Pairing of 25 active electrons in shells of a spherical metal cluster: quasi-spin bounds

Above eight frozen levels, the model keeps five levels (1h, 3s, 2f, 1i, 3p) at ε = 0, 0.1, 2.1, 2.3, 3.1 (in model units), with room for 11, 1, 7, 13, 3 time-reversed pairs. Of the 25 electrons, one in 1h stays unpaired (seniority 1), and its fixed energy 0 is left out. With p_j pairs in level j, and S₊ = Σ S_j₊ creating a pair in any state,
H = 0.2 p₂ + 4.2 p₃ + 4.6 p₄ + 6.2 p₅ − G S₊S₋, G = 0.25.
Bound the lowest energy E in this sector.

Bounds are rounded outwards (lower ones down, upper ones up), and the terms that go into them to the safe side. Gaps come from the printed numbers, unless stated otherwise.

Blocking leaves Ω = 10, 1, 7, 13, 3 places for 12 pairs. The levels are quasi-spins 5, 1/2, 7/2, 13/2, 3/2, with S_j₊S_j₋ = p_j(Ω_j − p_j + 1). The Fermi sea p = (10, 1, 1, 0, 0) gives E ≤ 4.4 − 0.25·(10·1 + 1·1 + 1·7) = −0.1. The total quasi-spin is ≤ 17, so its Casimir gives S₊S₋ ≤ 12·23 = 276 and E ≥ 4.4 − 0.25·276 = −64.6. The state φ that attains 276 fills each level to 6/17, and has energy (6/17)·108 − 69 ≤ −30.8.

Schur complement. The state φ draws 12 of 34 places without replacement, so its energy variance is (12·22/33)·[513.92/34 − (108/34)²] ≤ 40.21. Orthogonal to φ the quasi-spin is ≤ 16, so S₊S₋ ≤ 11·22 and H ≥ 4.4 − 0.25·242 = −56.1. With φ's energy rounded down, the lower root of (−30.89 − E)(−56.1 − E) = 40.21 gives E ≥ −57.7.

Cauchy–Schwarz. With weights w = 0.31, 0.06, 0.2, 0.33, 0.1 of sum 1, S₊S₋ ≤ Σ S_j₊S_j₋/w_j, so H ≥ Σ f_j(p_j) with convex f_j:
f₁ = −(0.25/0.31) p(11 − p), increments −8.1, −6.5, −4.8, −3.2, …, 6.5
f₂ = 0.2 p − (0.25/0.06) p(2 − p), increments −4.0
f₃ = 4.2 p − (0.25/0.2) p(8 − p), increments −4.6, −2.1, 0.5, 3.0, 5.5, 8.0, 10.5
f₄ = 4.6 p − (0.25/0.33) p(14 − p), increments −5.2, −3.7, −2.2, −0.7, …, 12.9
f₅ = 6.2 p − (0.25/0.1) p(4 − p), increments −1.3, 3.7, 8.7
The 12 smallest increments end at −1.3 (next: −0.7) and give p = (5, 1, 2, 3, 1), so E ≥ −24.2 − 3.97 − 6.6 − 11.2 − 1.3 ≥ −47.3.

Barta. No off-diagonal element of H is positive, so E is at least the least local energy Hψ/ψ of any ψ > 0. With the amplitude Π x_j^p_j on each placement of the 12 pairs, Hψ/ψ = Σ 2ε_j p_j − G[12 + (Σ p_j/x_j)(Σ (Ω_j − p_j) x_j)]. For x = 1, 1, 0.594, 0.571, 0.494, the five lowest of the 475 fillings p and the highest are
(0, 0, 0, 12, 0): 55.2 − 0.25·(12 + 21.016·17.211) ≥ −38.23
(0, 0, 1, 11, 0): 54.8 − 0.25·(12 + 20.948·17.188) ≥ −38.22
(0, 0, 0, 9, 3): 60 − 0.25·(12 + 21.835·17.442) ≥ −38.22
(0, 0, 0, 11, 1): 56.8 − 0.25·(12 + 21.28874·17.288) ≥ −38.21
(0, 0, 0, 10, 2): 58.4 − 0.25·(12 + 21.562·17.365) ≥ −38.21
(5, 1, 0, 3, 3): 32.6 − 0.25·(12 + 17.327·14.868) ≥ −34.81
So E ≥ −38.23.

Two-level pieces. Write H as a sum of four pieces, each with one step of the spectrum and a share of G, so that E is at least the sum of their minima. With q pairs above level k, a piece is tridiagonal in q, for two quasi-spins that Perron–Frobenius makes maximal.
k | piece | quasi-spins | q | lowest ≥
1 | 0.2 q − 0.01 S₊S₋ | 5, 12 | 2 to 12 | −1.28
2 | 4 q − 0.2025 S₊S₋ | 11/2, 23/2 | 1 to 12 | −27.71
3 | 0.4 q − 0.02 S₊S₋ | 9, 8 | 0 to 12 | −3.73
4 | 1.6 q − 0.0175 S₊S₋ | 31/2, 3/2 | 0 to 3 | −4.33
Piece 4 has diagonal (−4.2, −2.495, −0.72, 1.125) and off-diagonal −0.0175·(√720, √924, √660). Shifted by 4.33, its pivots are 0.130, 0.139, 1.57, 5.3 > 0.
Summing all four, E ≥ −37.05.

The projected BCS state (S₁₊ + 0.97 S₂₊ + 0.59 S₃₊ + 0.57 S₄₊ + 0.48 S₅₊)¹²|blocked⟩/12! has a squared norm of about 160294, the t¹² coefficient of (1 + t)¹⁰ (1 + 0.9409 t) (1 + 0.3481 t)⁷ (1 + 0.3249 t)¹³ (1 + 0.2304 t)³. It has ⟨p⟩ ≈ 5.40, 0.524, 1.98, 3.49, 0.615 and, from unrounded values, Σ 2ε_j⟨p_j⟩ ≤ 28.2659 and ⟨S₊S₋⟩ ≥ 256.1695, so E ≤ 28.2659 − 0.25·256.1695 ≤ −35.776. Barta's least and greatest local energies Hψ/ψ for a converged ψ > 0 (475 components, 30 ms) give −35.781 ≤ E ≤ −35.780, with ⟨p⟩ ≈ 5.40, 0.527, 2.00, 3.46, 0.610. That upper bound is a gain of 35.68 on the sea, of which this projected state misses 0.011%.

The column G = 0.25 gives the gap from each lower bound above to −35.780, as a share of that gain. The other two use their own gains, and retuned, unrounded bounds.
method | G = 0.0625 | G = 0.25 | G = 1 | time
Casimir | 1062% | 81% | 14% | <1 ms
Schur | 997% | 61% | 2.2% | <1 ms
Cauchy–Schwarz | 152% | 32% | 20% | 70 ms
Barta | 155% | 6.9% | 0.24% | 40 ms
two-level pieces | 40% | 3.6% | 0.18% | 0.1 s